Keeping one direction of a positive remainder for a three-term power-law potential in three dimensions

(a) A particle in three dimensions has H = −∇² + V with V = r² − 16/r + 2/r² (ħ²/2m = 1). E₀ is its lowest energy. Compare V with a solvable potential, then improve that bound by the Cauchy–Schwarz inequality.
(b) A particle in three dimensions has H = −∇² + V with V = r² − 16/r + 4/r² (ħ²/2m = 1). E₀ is its lowest energy with angular momentum ℓ = 1. The rest is as in (a).
(c) A particle in three dimensions has H = −∇² + V with V = r² − 16/r + 6/r² (ħ²/2m = 1). E₀ is its lowest energy with angular momentum ℓ = 2. The rest is as in (a).

Bounds are rounded outwards (lower ones down, upper ones up). Percentages come from the rounded numbers as printed.

(a) The ground state has no node, so work among radial states. Here ∇²ψ = ψ″ + 2ψ′/r, with weight r².

With the Kratzer potential V₀ = 2/r² − 16/r, H₀ has levels eₙ = −64/(n + 2)². It has φ = r e^(−4r) at energy e₀ = −16 and a gap Δ = 80/9 above it. The remainder P = V − V₀ is nonnegative,
  V − V₀ = r² ≥ 0
and dropping it gives E₀ ≥ −16.

Keep instead P ≥ |Pφ⟩⟨Pφ|/⟨P⟩ and H₀ ≥ e₀ + Δ(1 − |φ⟩⟨φ|). Their sum exceeds e₀ by at least the lower eigenvalue δ of a 2 × 2 matrix on the span of φ and Pφ, with trace Δ + ⟨P²⟩/⟨P⟩ and determinant Δ⟨P⟩. Averaging over the normalized φ², ⟨rⁿ⁺¹⟩/⟨rⁿ⟩ = (n + 5)/8, so ⟨r²⟩ = 15/32 and ⟨r⁴⟩ = 105/256. Then
  ⟨P⟩ = ⟨r²⟩ = 15/32
  ⟨P²⟩ = ⟨r⁴⟩ = 105/256
  trace = 80/9 + (105/256)/(15/32) = 703/72 and determinant = 25/6
so E₀ ≥ −16 + δ = −16 + 703/144 − √((703/144)² − 25/6) > −15.5528. From above, φ itself gives E₀ ≤ −16 + 15/32 = −497/32 < −15.5312.

Take ψ = (1 − 5r/12)φ with φ = r e^(−7r/2), so that ψ′/φ = 35r/24 − 13/3 + 1/r. Averaging over the normalized φ², ⟨rⁿ⁺¹⟩/⟨rⁿ⟩ = (n + 5)/7, so ⟨1/r²⟩ = 49/12, ⟨1/r⟩ = 7/4, ⟨r⟩ = 5/7, ⟨r²⟩ = 30/49, ⟨r³⟩ = 30/49 and ⟨r⁴⟩ = 240/343. Then
  norm = ⟨25r²/144 − 5r/6 + 1⟩ = 125/1176 − 25/42 + 1 = 601/1176
  kinetic = ⟨1225r²/576 − 455r/36 + 781/36 − 26/(3r) + 1/r²⟩ = 125/96 − 325/36 + 781/36 − 91/6 + 49/12 = 277/96
  potential = ⟨25r⁴/144 − 5r³/6 + r² − 25r/9 + 985/72 − 53/(3r) + 2/r²⟩ = 125/1029 − 25/49 + 30/49 − 125/63 + 985/72 − 371/12 + 49/6 = −89153/8232
and E₀ ≤ (277/96 − 89153/8232)/(601/1176) < −15.5455.

So −15.5528 ≤ E₀ ≤ −15.5455, a gap of 0.045% of the zero-point energy (16.4). Numerically (uncertified) E₀ ≈ −15.54888. On the same scale the lower bounds −16.0000 and −15.5528 miss it by 2.8% and 0.024%, and the upper bounds −15.5312 and −15.5455 by 0.11% and 0.021%. The projection recovers 99.1% of what dropping P lost.

(b) Writing ψ = rYf(r), with Y a spherical harmonic, makes f a radial function in 5 dimensions, with ∇²f = f″ + 4f′/r and weight r⁴.

With the Kratzer potential V₀ = 4/r² − 18/r, H₀ has levels eₙ = −81/(n + 3)². It has φ = r e^(−3r) at energy e₀ = −9 and a gap Δ = 63/16 above it. The remainder P = V − V₀ − 3 is nonnegative,
  r(V − V₀ − 3) = r³ − 3r + 2 = (r − 1)²(r + 2) ≥ 0
and dropping it gives E₀ ≥ −9 + 3 = −6.

Averaging over the normalized φ², ⟨rⁿ⁺¹⟩/⟨rⁿ⟩ = (n + 7)/6, so ⟨1/r²⟩ = 6/5, ⟨1/r⟩ = 1, ⟨r⟩ = 7/6, ⟨r²⟩ = 14/9 and ⟨r⁴⟩ = 35/9. Then
  ⟨P⟩ = ⟨r² − 3 + 2/r⟩ = 14/9 − 3 + 2 = 5/9
  ⟨P²⟩ = ⟨r⁴ − 6r² + 4r + 9 − 12/r + 4/r²⟩ = 35/9 − 28/3 + 14/3 + 9 − 12 + 24/5 = 46/45
  trace = 63/16 + (46/45)/(5/9) = 2311/400 and determinant = 35/16
so E₀ ≥ −6 + δ = −6 + 2311/800 − √((2311/800)² − 35/16) > −5.593. From above, φ itself gives E₀ ≤ −6 + 5/9 = −49/9 < −5.444.

Take f = (1 + 5r/2)φ with φ = r e^(−15r/4), so that f′/φ = −75r/8 + 5/4 + 1/r. Averaging over the normalized φ², ⟨rⁿ⁺¹⟩/⟨rⁿ⟩ = 2(n + 7)/15, so ⟨1/r²⟩ = 15/8, ⟨1/r⟩ = 5/4, ⟨r⟩ = 14/15, ⟨r²⟩ = 224/225, ⟨r³⟩ = 448/375 and ⟨r⁴⟩ = 1792/1125. Then
  norm = ⟨25r²/4 + 5r + 1⟩ = 56/9 + 14/3 + 1 = 107/9
  kinetic = ⟨5625r²/64 − 375r/16 − 275/16 + 5/(2r) + 1/r²⟩ = 175/2 − 175/8 − 275/16 + 25/8 + 15/8 = 855/16
  potential = ⟨25r⁴/4 + 5r³ + r² − 100r − 55 + 4/r + 4/r²⟩ = 448/45 + 448/75 + 224/225 − 280/3 − 55 + 5 + 15/2 = −53509/450
and E₀ ≤ (855/16 − 53509/450)/(107/9) < −5.506.

So −5.593 ≤ E₀ ≤ −5.506, a gap of 0.85% of the height above the bottom of the well (10.2). Numerically (uncertified) E₀ ≈ −5.5185. On the same scale the lower bounds −6.000 and −5.593 miss it by 4.7% and 0.73%, and the upper bounds −5.444 and −5.506 by 0.73% and 0.12%. The projection recovers 85% of what dropping P lost.

(c) Writing ψ = r²Yf(r), with Y a spherical harmonic, makes f a radial function in 7 dimensions, with ∇²f = f″ + 6f′/r and weight r⁶.

With the Kratzer potential V₀ = 6/r² − 24/r, H₀ has levels eₙ = −144/(n + 4)². It has φ = r e^(−3r) at energy e₀ = −9 and a gap Δ = 81/25 above it. The remainder P = V − V₀ − 15/2 is nonnegative,
  r(V − V₀ − 15/2) = r³ − 15r/2 + 8 = r(r − 3/2)² + 3(r − 13/8)² + 5/64 ≥ 0
and dropping it gives E₀ ≥ −9 + 15/2 = −3/2.

Averaging over the normalized φ², ⟨rⁿ⁺¹⟩/⟨rⁿ⟩ = (n + 9)/6, so ⟨1/r²⟩ = 9/14, ⟨1/r⟩ = 3/4, ⟨r⟩ = 3/2, ⟨r²⟩ = 5/2 and ⟨r⁴⟩ = 55/6. Then
  ⟨P⟩ = ⟨r² − 15/2 + 8/r⟩ = 5/2 − 15/2 + 6 = 1
  ⟨P²⟩ = ⟨r⁴ − 15r² + 16r + 225/4 − 120/r + 64/r²⟩ = 55/6 − 75/2 + 24 + 225/4 − 90 + 288/7 = 257/84
  trace = 81/25 + (257/84) = 13229/2100 and determinant = 81/25
so E₀ ≥ −3/2 + δ = −3/2 + 13229/4200 − √((13229/4200)² − 81/25) > −0.936. From above, φ itself gives E₀ ≤ −3/2 + 1 = −1/2 = −0.5.

Take f = φ = r^(5/2) e^(−4r), so that f′/φ = 5/(2r) − 4. Averaging over the normalized φ², ⟨rⁿ⁺¹⟩/⟨rⁿ⟩ = (n + 12)/8, so ⟨1/r²⟩ = 32/55, ⟨1/r⟩ = 8/11 and ⟨r²⟩ = 39/16. Then
  kinetic = ⟨16 − 20/r + 25/(4r²)⟩ = 16 − 160/11 + 40/11 = 56/11
  potential = ⟨r² − 16/r + 6/r²⟩ = 39/16 − 128/11 + 192/55 = −5023/880
and E₀ ≤ 56/11 − 5023/880 = −543/880 < −0.617.

So −0.936 ≤ E₀ ≤ −0.617, a gap of 3.4% of the height above the bottom of the well (9.48). Numerically (uncertified) E₀ ≈ −0.6474. On the same scale the lower bounds −1.500 and −0.936 miss it by 9.0% and 3.0%, and the upper bounds −0.500 and −0.617 by 1.6% and 0.32%. The projection recovers 66% of what dropping P lost.